He₂³⁺ at a bond length of 0.5 in a magnetic field of 10, m = −1: a two-sided bound from Temple's inequality, and the terms that raise the lower bound

An electron moves around two fixed nuclei on the z axis: A, of charge 2, at z = −0.25, and B, of charge 2, at z = 0.25. Its distances are a from A, b from B and ρ from the axis. A magnetic field of strength 10 is parallel to z. In the symmetric gauge, and with spin left out, it adds 10²/8 times the squared distance from the axis, and 10/2 times the angular momentum about it. E is the lowest level with angular momentum −1 about the z axis. In atomic units, without the constant Coulomb energy between A and B,
  H = −∇²/2 + V, with V = −2/a − 2/b − 5 + 25ρ²/2.
The task is to bound E from both sides, without a basis set. Proved bounds are rounded outwards at each step, starting from unrounded values. The window and the final percentages come from the printed energies, and a number after “at most” is rounded up.

Use the prolate spheroidal coordinates λ = 2(a + b) and μ = 2(a − b), and let p = λ² − μ², so that λ ≥ 1, −1 ≤ μ ≤ 1 and V = 25(1 − μ²)(λ² − 1)/32 − 5 − 16λ/p. The lowest state is unique and has no nodes beyond those that its symmetry forces, so it is χ times a function of λ and μ that is even in μ, where χ = x − iy. As ∇²χ = 0, ∇²(χf) = χΔf, where Δf = ∇²f + 2∇χ·∇f/χ. Then
  |∇λ|² = 16(λ² − 1)/p, |∇μ|² = 16(1 − μ²)/p, ∇λ·∇μ = 0, Δλ = 64λ/p, Δμ = −64μ/p.

Let E₁ be the next level among states of this form, or the start of their continuum if there is none. On these states (H − E)(H − E₁) ≥ 0, as no level lies between. For a trial state with mean ⟨H⟩ < E₁ and variance σ² = ⟨H²⟩ − ⟨H⟩², that gives
  ⟨H⟩ − σ²/(E₁ − ⟨H⟩) ≤ E ≤ ⟨H⟩ (Temple's inequality).
E₁ may be replaced by a proved lower bound that is still above ⟨H⟩, but not by a variational estimate, which is too high. So first bound E₁ from below.

Share the kinetic energy between K = −κ∇²/2 − 2/a − 2/b and L = −η²∇²/2 + 25ρ²/2 − 5, with κ + η² = 1.
Take K first. In every state of this symmetry ⟨1/a⟩ = ⟨1/b⟩, so both nuclei may be put at A. Dropping the condition on parity can then only lower each level. The result is hydrogen-like, with levels −8/(κn²), and among all states with this angular momentum about the axis there is one with n = 2 below those with n = 3. So its two lowest levels are at least K₀ = −2/κ and K₁ = −8/(9κ).
Now take L. This is an oscillator with frequencies 5η across the axis and 0 along it, whose potential is lowest at −5. Motion along the axis is free, so the spectrum is continuous from its lowest point. So its two lowest levels are at least L₀ = 10η − 5 and L₁ = 10η − 5.
By Weyl's inequality, E₁ is at least K₁ + L₀ and at least K₀ + L₁. Scan η from 0 to 0.95 in steps of 0.05. Some of the results, including the best, are:
  η | K₁ + L₀ | K₀ + L₁
  0 | −5.89 | −7.00
  0.3 | −2.98 | −4.20
  0.6 | −0.39 | −2.13
  0.9 | −0.68 | −6.53
  0.8 | 0.53 | −2.56
The best is η = 0.8, which proves E₁ ≥ 0.53.

So use E₁ ≥ 0.53. Now take ψ = χP exp(−S). For any function g,
  H(χg exp(−S)) = χ(Wg + ∇S·∇g − Δg/2) exp(−S), with W = V + ΔS/2 − |∇S|²/2.
The variance is the mean square of Hψ/ψ − ⟨H⟩, the deviation of the local energy. Each round shows how much of it lies in a few regions, but chooses its term by scanning a fixed list of 16 terms for P and 4 for S. A constant in a denominator is tried at two values, and the better is used. Terms are ranked by the lower bound that they give. The best term, one of the next four, the one with the lowest ⟨H⟩ and a few drawn at random are shortlisted and optimized more thoroughly, and the best of them is kept. A large variational calculation, which is no part of the proof, is done first to set the regions and the constants, to measure gains and to judge when to stop.
The tables below are only computed. Those of the shortlists use unrounded values, and leave out near-ties with the best. For each state that is kept, P is optimized again after S is rounded, and ⟨H⟩ and σ² are enclosed by quadrature with rigorous error bounds.

Start with S = 1.07λ and P = 1. The local energy is
  W = −9.1592(λ² − 1)/p + 0.78125(1 − μ²)(λ² − 1) − 5 + 18.24λ/p,
so its mean and variance follow from those of its terms, which are shown rounded:
  term | mean | covariances with the terms so far
  (λ² − 1)/p | 0.82958 | 0.01943
  (1 − μ²)(λ² − 1) | 5.8095 | 0.4212, 31.13
  λ/p | 0.44382 | −0.02147, −0.709, 0.03320
Then ⟨H⟩ ≈ 0.0357 and σ² ≤ 12.7. Temple's correction is at most 12.7/0.494 ≤ 25.8, which proves −25.8 ≤ E ≤ 0.036.

Round 1. Of four regions, which may overlap, those with the most variance are:
  region | probability | share of σ² | mean deviation there
  min(a, b) < 0.3 | 10% | 33% | 4.8
  λ < 1.69 | 14% | 37% | 4.7
  λ > 4.11 | 9% | 37% | 4.3
With S = αλ, some shortlisted terms for P have these values of ∇S·∇g − Δg/2:
  g = λ²μ²: (16(μ² − λ²) + 32α(λ³μ² − λμ²))/p
  g = 1/λ²: (48/λ⁴ + 32α/λ³ + 16/λ² − 32α/λ)/p
  g = (1 − μ²)(λ² − 1): (64(μ² − λ²) − 32α(λ − λ³ − λμ² + λ³μ²))/p
  g = 1/(5 + λ): (16α(1 − λ²)/(5 + λ)² + 32λ/(5 + λ)² + 16(1 − λ²)/(5 + λ)³)/p
With all the parameters optimized again for each shortlisted term:
  term | its coefficient | ⟨H⟩ | σ² | lower bound
  λ²μ² in P | 0.094 | −0.1778 | 11.7 | −16.8
  1/λ² in P | −0.40 | −0.1380 | 7.87 | −11.9
  (1 − μ²)(λ² − 1) in P | −0.020 | −0.2846 | 7.03 | −8.92
  1/(5 + λ) in P | −5.2 | −0.2698 | 4.12 | −5.43
  (1 − μ²)(λ² − 1) in S | 0.12 | −0.5814 | 0.360 | −0.906
Keep (1 − μ²)(λ² − 1) in S. Rounded, S = 0.48λ + 0.115(1 − μ²)(λ² − 1) and P = 1.
Then ⟨H⟩ ≈ −0.5837 and σ² ≤ 0.359. Temple's correction is at most 0.359/1.11 ≤ 0.324, which proves −0.908 ≤ E ≤ −0.583.

Round 2. Of four regions, which may overlap, those with the most variance are:
  region | probability | share of σ² | mean deviation there
  min(a, b) < 0.3 | 7% | 8% | 0.52
  λ < 1.69 | 8% | 10% | 0.53
  λ > 4.11 | 14% | 50% | 0.9
With S = αλ + β(1 − μ²)(λ² − 1), some shortlisted terms for P have these values of ∇S·∇g − Δg/2:
  g = μ²: (16(5μ² − 1) + 64β(λ² − 1)(μ⁴ − μ²))/p
  g = 1/(5 + λ): (−16α(λ² − 1)/(5 + λ)² + 32λ/(5 + λ)² − 32βλ(1 − μ²)(λ² − 1)/(5 + λ)² − 16(λ² − 1)/(5 + λ)³)/p
  g = λ: (16α(λ² − 1) − 32λ + 32βλ(1 − μ²)(λ² − 1))/p
With all the parameters optimized again for each shortlisted term:
  term | its coefficient | ⟨H⟩ | σ² | lower bound
  μ⁴ in S | 0.021 | −0.5849 | 0.349 | −0.898
  μ² in S | 0.029 | −0.5872 | 0.342 | −0.894
  μ² in P | −0.028 | −0.5871 | 0.342 | −0.894
  1/(5 + λ) in P | −3.8 | −0.6323 | 0.116 | −0.732
  λ in P | 0.62 | −0.6351 | 0.0897 | −0.712
Keep λ in P. Rounded, S = 0.79λ + 0.1(1 − μ²)(λ² − 1) and P = 1 + 0.6λ.
Then ⟨H⟩ ≈ −0.63537 and σ² ≤ 0.0913. Temple's correction is at most 0.0913/1.16 ≤ 0.0788, which proves −0.7142 ≤ E ≤ −0.6353.

Round 3. Of four regions, which may overlap, those with the most variance are:
  region | probability | share of σ² | mean deviation there
  min(a, b) < 0.3 | 7% | 11% | 0.11
  λ < 1.69 | 9% | 9% | 0.09
  λ > 4.11 | 10% | 39% | 0.32
With S = αλ + β(1 − μ²)(λ² − 1), some shortlisted terms for P have these values of ∇S·∇g − Δg/2:
  g = (1 − μ²)(λ² − 1): (64(μ² − λ²) − 32α(λ − λ³ − λμ² + λ³μ²) − 64β(λ² − μ² − λ⁴ + μ⁴ + λ⁴μ² − λ²μ⁴))/p
  g = λ²: (16(1 − 5λ²) + 32α(λ³ − λ) − 64β(λ² − λ⁴ − λ²μ² + λ⁴μ²))/p
  g = λ²μ²: (16(μ² − λ²) + 32α(λ³μ² − λμ²))/p
  g = λ(1 − μ²)(λ² − 1): (64(λ − 2λ³ + λ³μ²) + 16α(1 − 4λ² − μ² + 3λ⁴ + 4λ²μ² − 3λ⁴μ²) + 32β(λ − 4λ³ + 3λ⁵ + 4λ³μ² − λμ⁴ − 4λ⁵μ² + λ⁵μ⁴))/p
  g = μ⁶: (48(9μ⁶ − 5μ⁴) + 192β(λ² − 1)(μ⁸ − μ⁶))/p
  g = μ²/λ: (16(7μ² − 1)/λ − 16μ²(λ² − 1)/λ³ + 96β(λ² − 1)(μ⁴ − μ²)/λ − 16αμ²(λ² − 1)/λ²)/p
With all the parameters optimized again for each shortlisted term:
  term | its coefficient | ⟨H⟩ | σ² | lower bound
  (1 − μ²)(λ² − 1) in P | 0.065 | −0.63911 | 0.0247 | −0.6602
  μ² in P | no gain (meaning under about 1% of what is left to gain)
  λ² in P | 0.29 | −0.63922 | 0.0332 | −0.6676
  λ²μ² in P | −0.037 | −0.63888 | 0.0493 | −0.6811
  λ(1 − μ²)(λ² − 1) in P | −0.012 | −0.63912 | 0.0297 | −0.6645
  μ⁶ in P | no gain
  μ²/λ in P | 0.024 | −0.63488 | 0.0880 | −0.7104
Keep (1 − μ²)(λ² − 1) in P, although λ² in P gives a lower ⟨H⟩. Rounded, S = 0.75λ + 0.12(1 − μ²)(λ² − 1) and P = 1 + 0.36λ + 0.067(1 − μ²)(λ² − 1).
Then ⟨H⟩ ≈ −0.63912 and σ² ≤ 0.0249. Temple's correction is at most 0.0249/1.16 ≤ 0.0215, which proves −0.6607 ≤ E ≤ −0.6391.

Round 4. Of four regions, which may overlap, those with the most variance are:
  region | probability | share of σ² | mean deviation there
  λ < 1.69 | 9% | 10% | 0.03
  λ > 4.11 | 10% | 49% | 0.18
  μ² < 0.005 | 8% | 9% | within ±0.005
With S = αλ + β(1 − μ²)(λ² − 1), some shortlisted terms for P have these values of ∇S·∇g − Δg/2:
  g = 1/λ: (16/λ³ + 16α/λ² + 16/λ + 32β/λ − 16α − 32βλ − 32βμ²/λ + 32βλμ²)/p
  g = λμ⁴: (96λ(2μ⁴ − μ²) + 96βλ(λ² − 1)(μ⁶ − μ⁴) + 16αμ⁴(λ² − 1))/p
With all the parameters optimized again for each shortlisted term:
  term | its coefficient | ⟨H⟩ | σ² | lower bound
  1/λ in P | 0.16 | −0.63992 | 0.0189 | −0.6561
  (1 − μ²)(λ² − 1)/λ in P | −0.087 | −0.64035 | 0.0115 | −0.6501
  1/(5 + λ) in P | −6.5 | −0.64049 | 0.0131 | −0.6517
  λ² in P | 0.17 | −0.64055 | 0.0125 | −0.6513
  λμ⁴ in P | 0.015 | −0.63934 | 0.0211 | −0.6574
Keep (1 − μ²)(λ² − 1)/λ in P, although λ² in P gives a lower ⟨H⟩. Rounded, S = 0.79λ + 0.12(1 − μ²)(λ² − 1) and P = 1 + 0.49λ + 0.11(1 − μ²)(λ² − 1) − 0.09(1 − μ²)(λ² − 1)/λ.
Then ⟨H⟩ ≈ −0.640305 and σ² ≤ 0.0116. Temple's correction is at most 0.0116/1.17 ≤ 0.00992, which proves −0.65023 ≤ E ≤ −0.64030.

Round 5. Of four regions, which may overlap, those with the most variance are:
  region | probability | share of σ² | mean deviation there
  min(a, b) < 0.3 | 7% | 11% | within ±0.005
  λ < 1.69 | 9% | 11% | −0.04
  λ > 4.11 | 10% | 63% | 0.08
With S = αλ + β(1 − μ²)(λ² − 1), some shortlisted terms for P have these values of ∇S·∇g − Δg/2:
  g = 1/λ²: (−48(λ² − 1)/λ⁴ − 32α(λ² − 1)/λ³ + 64/λ² − 64β(1 − μ²)(λ² − 1)/λ²)/p
With all the parameters optimized again for each shortlisted term:
  term | its coefficient | ⟨H⟩ | σ² | lower bound
  μ⁴ in S | no gain
  1/(5 + λ) in P | −9.1 | −0.640596 | 0.00933 | −0.64857
  λ(1 − μ²)(λ² − 1) in P | −0.017 | −0.640876 | 0.00345 | −0.64382
  1/λ² in P | no gain
Keep λ(1 − μ²)(λ² − 1) in P. Rounded, S = 0.775λ + 0.097(1 − μ²)(λ² − 1) and P = 1 + 0.44λ + 0.092(1 − μ²)(λ² − 1) − 0.0773(1 − μ²)(λ² − 1)/λ − 0.017λ(1 − μ²)(λ² − 1).
Then ⟨H⟩ ≈ −0.640867 and σ² ≤ 0.00355. Temple's correction is at most 0.00355/1.17 ≤ 0.00304, which proves −0.64391 ≤ E ≤ −0.64086.

Round 6. Of four regions, which may overlap, those with the most variance are:
  region | probability | share of σ² | mean deviation there
  min(a, b) < 0.3 | 7% | 25% | −0.03
  λ < 1.69 | 9% | 27% | −0.05
  λ > 4.11 | 9% | 50% | 0.05
With S = αλ + β(1 − μ²)(λ² − 1), some shortlisted terms for P have these values of ∇S·∇g − Δg/2:
  g = μ⁴: (32(7μ⁴ − 3μ²) + 128β(λ² − 1)(μ⁶ − μ⁴))/p
  g = λμ²: (16λ(3μ² − 1) + 32βλ(λ² − 1)(μ⁴ − μ²) + 16αμ²(λ² − 1))/p
  g = λ³: (48(λ − 3λ³) + 48α(λ⁴ − λ²) − 96β(λ³ − λ⁵ − λ³μ² + λ⁵μ²))/p
With all the parameters optimized again for each shortlisted term:
  term | its coefficient | ⟨H⟩ | σ² | lower bound
  μ²/λ in P | 0.0068 | −0.640855 | 0.00330 | −0.64367
  1/λ in P | −0.042 | −0.640861 | 0.00319 | −0.64359
  μ⁴ in P | no gain
  λμ² in S | −0.0056 | −0.640851 | 0.00321 | −0.64360
  λμ² in P | 0.0076 | −0.640847 | 0.00324 | −0.64361
  λ³ in P | −0.0020 | −0.640986 | 0.00203 | −0.64272
  λ² in P | −0.025 | −0.640994 | 0.00206 | −0.64275
Keep λ³ in P, although λ² in P gives a lower ⟨H⟩. Rounded, S = 0.74λ + 0.1(1 − μ²)(λ² − 1) and P = 1 + 0.367λ + 0.072(1 − μ²)(λ² − 1) − 0.05(1 − μ²)(λ² − 1)/λ − 0.0117λ(1 − μ²)(λ² − 1) − 0.002λ³.
Then ⟨H⟩ ≈ −0.640983 and σ² ≤ 0.00209. Temple's correction is at most 0.00209/1.17 ≤ 0.00179, which proves −0.64278 ≤ E ≤ −0.64098.

Round 7. Of four regions, which may overlap, those with the most variance are:
  region | probability | share of σ² | mean deviation there
  min(a, b) < 0.3 | 7% | 33% | −0.026
  λ < 1.69 | 9% | 32% | −0.019
  λ > 4.11 | 9% | 49% | 0.03
With all the parameters optimized again for each shortlisted term:
  term | its coefficient | ⟨H⟩ | σ² | lower bound
  λμ² in P | 0.0098 | −0.640983 | 0.00159 | −0.64234
  1/λ² in P | −0.018 | −0.640993 | 0.00173 | −0.64247
  λμ² in S | −0.0069 | −0.640983 | 0.00164 | −0.64238
  1/λ in P | −0.036 | −0.640990 | 0.00180 | −0.64252
Keep λμ² in P, although 1/λ² in P gives a lower ⟨H⟩. Rounded, S = 0.73λ + 0.102(1 − μ²)(λ² − 1) and P = 1 + 0.33λ + 0.07(1 − μ²)(λ² − 1) − 0.034(1 − μ²)(λ² − 1)/λ − 0.0107λ(1 − μ²)(λ² − 1) − 0.0021λ³ + 0.01λμ².
Then ⟨H⟩ ≈ −0.640975 and σ² ≤ 0.00163. Temple's correction is at most 0.00163/1.17 ≤ 0.00140, which proves −0.64238 ≤ E ≤ −0.64097.

Round 8. Of four regions, which may overlap, those with the most variance are:
  region | probability | share of σ² | mean deviation there
  min(a, b) < 0.3 | 7% | 13% | −0.023
  λ < 1.69 | 9% | 14% | −0.031
  λ > 4.11 | 9% | 60% | 0.03
With all the parameters optimized again for each shortlisted term:
  term | its coefficient | ⟨H⟩ | σ² | lower bound
  μ² in P | −0.21 | −0.641012 | 0.00108 | −0.64193
  λ² in P | no gain
  μ²/λ in P | −0.022 | −0.640984 | 0.00152 | −0.64228
  λμ⁴ in P | −0.0028 | −0.640980 | 0.00152 | −0.64228
  λμ² in S | 0.098 | −0.640979 | 9.96×10⁻⁴ | −0.64183
  μ² in S | 0.12 | −0.640992 | 0.00126 | −0.64207
Keep λμ² in S, although μ² in P gives a lower ⟨H⟩. Rounded, S = 0.62λ + 0.116(1 − μ²)(λ² − 1) + 0.1λμ² and P = 1 + 0.185λ + 0.0453(1 − μ²)(λ² − 1) − 0.008(1 − μ²)(λ² − 1)/λ − 0.0048λ(1 − μ²)(λ² − 1) − 0.0024λ³ + 0.134λμ².
Then ⟨H⟩ ≈ −0.6409776 and σ² ≤ 0.00101. Temple's correction is at most 0.00101/1.17 ≤ 8.64×10⁻⁴, which proves −0.641842 ≤ E ≤ −0.640977.
Only eight rounds were planned, so stop here.

The best of these bounds are −0.641842 ≤ E ≤ −0.64098. The window is 8.6×10⁻⁴ wide, at most 1.6×10⁻⁴ of the binding energy below the continuum for this symmetry at 5. The large variational calculation gives E ≈ −0.641069 and E₁ ≤ 3.23 (computed). So 90% of the window lies below E, and a better bound on E₁ could cut Temple's correction by at most 70%.